The anatomy of a DQG certificate for cyclopropenethione (C₃H₂S) with C1–S at 2.3 Å, (12e, 11o)

The model geometry is planar C2v, with these bond lengths in Å: C1–S 1.62; C1–C2, C1–C3 1.43; C2–C3 1.33; C2–H1, C3–H2 1.09. Angle: H1–C2–C1 151°. From there C1–S is set to 2.3 Å, the pieces moving rigidly. H is the Coulomb Hamiltonian of 12 electrons in the 11 natural orbitals of a ¹A₁ CASSCF/cc-pVDZ solution, with 12 inner orbitals (7 a₁, 1 b₁, 4 b₂) kept full. This finite model is defined by its integrals in double precision, and its lower bounds say nothing about the continuum.

Orbitals (C2v labels; main atomic weights):
1 (a₁): S 3s
2 (a₁): σ(C–H); H 1s 41%, C2/C3 2p 36%
3 (b₂): σ(C–H); H 1s 42%, C2/C3 2p 36%
4 (b₁): mixed π; S 3p 69%, C2/C3 2p 30%
5 (b₁): π(C–S, C–C); C2/C3 2p 50%, C1 2p 29%
6 (a₁): σ(C1–S); C1 2p 34%, C1 2s 30%, S 3p 29%
7 (a₁): σ*(C1–S); S 3p 69%, C1 2p 13%
8 (b₁): π*(C–S, C–C); C1 2p 69%, C2/C3 2p 18%
9 (a₂): π*(C2–C3); C2/C3 2p 100%
10 (a₁): σ*(C–H); H 1s 56%, C2/C3 2s 23%
11 (b₂): σ*(C–H); H 1s 56%, C2/C3 2p 22%

The determinant Φ with occupations |22222200000⟩ lies at −512.1027 hartree. E is H's lowest singlet eigenvalue, in millihartree (mEh) from there, and −E will be called the correlation energy. Which spin and symmetry blocks of the D, Q and G conditions carry the lower bound, and which squares hold its slack?

Energy bounds are rounded outwards (lower ones down, upper ones up). The gaps and percentages that follow come from the printed numbers, except the channels' shares in Φ and Ψ, which are rounded to add up to 100%.

⟨H⟩ is linear in the one- and two-electron density matrices (the moments), so its minimum under conditions that every state obeys is a lower bound, here certified in interval arithmetic. The minimizing moments are called the optimum. With annihilators a, occupations n = a†a and their total N, ⟨B†B⟩ ≥ 0 for any linear combination B of monomials aa (D), a†a† (Q) or a†a (G). The moments are spin-invariant, and obey the sum rules ⟨X(N − 12)⟩ = ⟨XS_z⟩ = 0 for X = 1 or a†a. So the 12 electrons form 21 singlet and 45 triplet pairs, and the 10 holes 15 and 30. The singlet operators are P(p,q) = (a_p↑a_q↓ + a_q↑a_p↓)/√2, P(p,p) = a_p↑a_p↓ and C(p,q) = (a†_p↑a_q↑ + a†_p↓a_q↓)/√2, and the triplets are represented by R(p,q) = a_p↑a_q↑ and M(p,q) = a†_p↑a_q↓. Each condition thus splits into a singlet and a triplet channel, which are matrices with a row for each operator.

Full CI (15,492 ¹A₁ functions) gives a state Ψ with the leading weights |22222200000⟩ 0.894, |22221111000⟩ 0.016, |22222020000⟩ 0.016, |22212111000⟩ 0.014, |22211200200⟩ 0.0096, |21122200011⟩ 0.0070 and occupations 1.995, 1.981, 1.981, 1.955, 1.945, 1.920, 0.077, 0.063, 0.046, 0.018, 0.017. Ψ proves E ≤ −111.6 and is numerically exact, so a lower bound's gap to that is its own slack. DQG gives E ≥ −134.4 in 0.8 s, a gap of 22.8 mEh, or 20% of the correlation energy.

The multipliers found write H − L = Σ w B†B, with L the bound and w ≥ 0 in mEh, up to the sum rules and the spin average. So in Φ the squares add up to −L = 134.4 mEh. These are the largest, with the leading terms of each normalized B (all such details are uncertified).
block | terms of B that annihilate Φ | its other terms | w | ⟨B†B⟩ in Φ | product
G singlet A₁ | 0.65 C(6,7) − 0.36 C(5,8) − 0.34 C(1,6) + … | 0.18 C(6,6) + 0.16 C(7,6) − 0.13 C(8,5) + 0.12 C(5,5) − 0.11 C(4,4) + … | 703 | 0.049 | 34.4
Q singlet A₁ | 0.52 P†(3,3) + 0.49 P†(2,2) + 0.44 P†(5,5) + … | 0.14 P†(9,9) + 0.07 P†(8,8) + 0.05 P†(10,10) + 0.04 P†(11,11) | 436 | 0.028 | 12.2
G singlet A₁ | 0.62 C(3,11) − 0.61 C(2,10) + 0.18 C(10,10) + … | −0.17 C(6,6) + 0.16 C(3,3) + 0.14 C(2,2) − 0.08 C(5,5) − 0.07 C(10,2) + … | 847 | 0.014 | 11.9
G singlet B₂ | 0.45 C(2,3) − 0.44 C(10,11) − 0.43 C(11,10) + … | 0.06 C(9,5) + 0.05 C(9,4) − 0.03 C(11,2) + 0.02 C(10,3) | 1266 | 0.0071 | 8.99
That is 50% of the sum.

In Ψ they add up to the gap, and the bound would be exact if every B annihilated Ψ. These are the largest there.
block | terms of B that annihilate Φ | its other terms | w | ⟨B†B⟩ in Ψ | product
G singlet A₁ | 0.65 C(6,7) − 0.36 C(5,8) − 0.34 C(1,6) + … | 0.18 C(6,6) + 0.16 C(7,6) − 0.13 C(8,5) + 0.12 C(5,5) − 0.11 C(4,4) + … | 703 | 0.0039 | 2.74
G singlet A₁ | 0.34 C(7,7) − 0.31 C(11,11) − 0.30 C(10,10) + … | −0.31 C(3,3) − 0.31 C(2,2) + 0.28 C(1,1) + 0.25 C(6,6) + 0.13 C(4,4) + … | 1319 | 0.0016 | 2.11
G singlet B₁ | 0.66 C(6,8) + 0.31 C(2,5) − 0.30 C(5,7) + … | 0.09 C(8,6) − 0.03 C(7,4) + 0.02 C(9,3) + … | 229 | 0.0056 | 1.28
G singlet B₂ | 0.45 C(2,3) − 0.44 C(10,11) − 0.43 C(11,10) + … | 0.06 C(9,5) + 0.05 C(9,4) − 0.03 C(11,2) + 0.02 C(10,3) | 1266 | 0.00085 | 1.08
That is 32% of the sum.

Each channel's share of those two sums, over all its squares before rounding, and the bound without it:
channel | rows | in Φ | in Ψ | E ≥ without it | factor on the gap
D singlet | 66 | 7% | 5% | −137.8 | ×1.15
D triplet | 55 | < 1% | 2% | −135.4 | ×1.04
Q singlet | 66 | 26% | 14% | −155.2 | ×1.91
Q triplet | 55 | < 1% | 5% | −135.0 | ×1.03
G singlet | 121 | 55% | 56% | −1090 | ×42.9
G triplet | 121 | 12% | 18% | −151.1 | ×1.73

Without the G singlet, the optimum violates G, for example on orbitals 10, 11 [σ*(C–H)]. Take B₁ = a†₁₀↑a₁₁↑ and B₂ = a†₁₀↓a₁₁↓.
rounded mean of | Ψ | optimum
B₁†B₁ = (1−n₁₀↑)n₁₁↑ = n₁₁↑ − n₁₀↑n₁₁↑ | 0.009 | −0.096
B₂†B₂ = (1−n₁₀↓)n₁₁↓ = n₁₁↓ − n₁₀↓n₁₁↓ | 0.009 | −0.096
B₁†B₂ = a†₁₁↑a₁₀↑a†₁₀↓a₁₁↓ = −a†₁₀↓a†₁₁↑a₁₁↓a₁₀↑ | 0.004 | −0.254
The last column's −0.096 for B₁ is already impossible, and the cross term makes it worse. For B = B₁ + B₂, ⟨B†B⟩ = −0.096 − 0.096 − 2×0.254 = −0.700, against 0.026 in Ψ.

Without the Q singlet, the optimum violates Q, for example on orbitals 1 [S 3s], 6 [σ(C1–S)] and 7 [σ*(C1–S)]. Take B₁ = a†₇↑a†₇↓, B₂ = a†₆↑a†₆↓ and B₃ = a†₁↑a†₁↓.
rounded mean of | Ψ | optimum
B₁†B₁ = (1−n₇↑)(1−n₇↓) = 1 − n₇↑ − n₇↓ + n₇↑n₇↓ | 0.945 | 0.924
B₂†B₂ = (1−n₆↑)(1−n₆↓) = 1 − n₆↑ − n₆↓ + n₆↑n₆↓ | 0.023 | 0.034
B₃†B₃ = (1−n₁↑)(1−n₁↓) = 1 − n₁↑ − n₁↓ + n₁↑n₁↓ | 0.002 | 0.004
B₁†B₂ = a₇↓a₇↑a†₆↑a†₆↓ = a†₆↑a†₆↓a₇↓a₇↑ | −0.126 | −0.181
B₁†B₃ = a₇↓a₇↑a†₁↑a†₁↓ = a†₁↑a†₁↓a₇↓a₇↑ | −0.046 | −0.091
B₂†B₃ = a₆↓a₆↑a†₁↑a†₁↓ = a†₁↑a†₁↓a₆↓a₆↑ | 0.006 | −0.013
For B = B₁ + 3B₂ + 3B₃, the last column gives ⟨B†B⟩ = 0.924 + 9×0.034 + 9×0.004 − 6×0.181 − 6×0.091 − 18×0.013 = −0.600, against 0.246 in Ψ.

Without the G triplet, the optimum violates G, for example on orbitals 6 [σ(C1–S)] and 7 [σ*(C1–S)]. Take B₁ = a†₇↑a₇↓ and B₂ = a†₆↑a₆↓.
rounded mean of | Ψ | optimum
B₁†B₁ = (1−n₇↑)n₇↓ = n₇↓ − n₇↑n₇↓ | 0.017 | 0.003
B₂†B₂ = (1−n₆↑)n₆↓ = n₆↓ − n₆↑n₆↓ | 0.017 | −0.001
B₁†B₂ = a†₇↓a₇↑a†₆↑a₆↓ = a†₆↑a†₇↓a₇↑a₆↓ | −0.014 | −0.022
The last column's −0.001 for B₂ is already impossible, and the cross term makes it worse. For B = B₁ + B₂, ⟨B†B⟩ = 0.003 − 0.001 − 2×0.022 = −0.042, against 0.006 in Ψ.

Without the D singlet, the optimum violates D, for example on orbitals 6 [σ(C1–S)], 7 [σ*(C1–S)] and 8 [π*(C–S, C–C)]. Take B₁ = a₆↓a₆↑, B₂ = a₇↓a₇↑ and B₃ = a₈↓a₈↑.
rounded mean of | Ψ | optimum
B₁†B₁ = n₆↑n₆↓ | 0.9432 | 0.9412
B₂†B₂ = n₇↑n₇↓ | 0.0220 | 0.0371
B₃†B₃ = n₈↑n₈↓ | 0.0149 | 0.0278
B₁†B₂ = a†₆↑a†₆↓a₇↓a₇↑ | −0.1257 | −0.1579
B₁†B₃ = a†₆↑a†₆↓a₈↓a₈↑ | −0.0718 | −0.1217
B₂†B₃ = a†₇↑a†₇↓a₈↓a₈↑ | 0.0121 | 0.0043
For B = B₁ + 3B₂ + 3B₃, the last column gives ⟨B†B⟩ = 0.9412 + 9×0.0371 + 9×0.0278 − 6×0.1579 − 6×0.1217 + 18×0.0043 = −0.0749, against 0.3081 in Ψ.

Without the D triplet, the optimum violates D, for example on orbitals 2, 3 [σ(C–H)] and 10, 11 [σ*(C–H)]. Take B₁ = a₁₁↑a₃↑ and B₂ = a₁₀↑a₂↑.
rounded mean of | Ψ | optimum
B₁†B₁ = n₃↑n₁₁↑ | 0.0043 | 0.0017
B₂†B₂ = n₂↑n₁₀↑ | 0.0045 | 0.0015
B₁†B₂ = a†₃↑a†₁₁↑a₁₀↑a₂↑ | 0.0040 | 0.0036
In the last column the cross term's size exceeds the Cauchy–Schwarz limit √(0.0017×0.0015) = 0.0016. For B = B₁ − B₂, ⟨B†B⟩ = 0.0017 + 0.0015 − 2×0.0036 = −0.0040, against 0.0008 in Ψ.

Dropping a single symmetry block of G gives these lower bounds, and factors on the gap.
symmetry | rows | singlet | triplet
A₁ | 39 | −946 (×36.6) | −148.6 (×1.62)
A₂ | 22 | −136.5 (×1.09) | −134.4 (×1.00)
B₁ | 34 | −142.3 (×1.35) | −135.1 (×1.03)
B₂ | 26 | −190.4 (×3.46) | −141.3 (×1.30)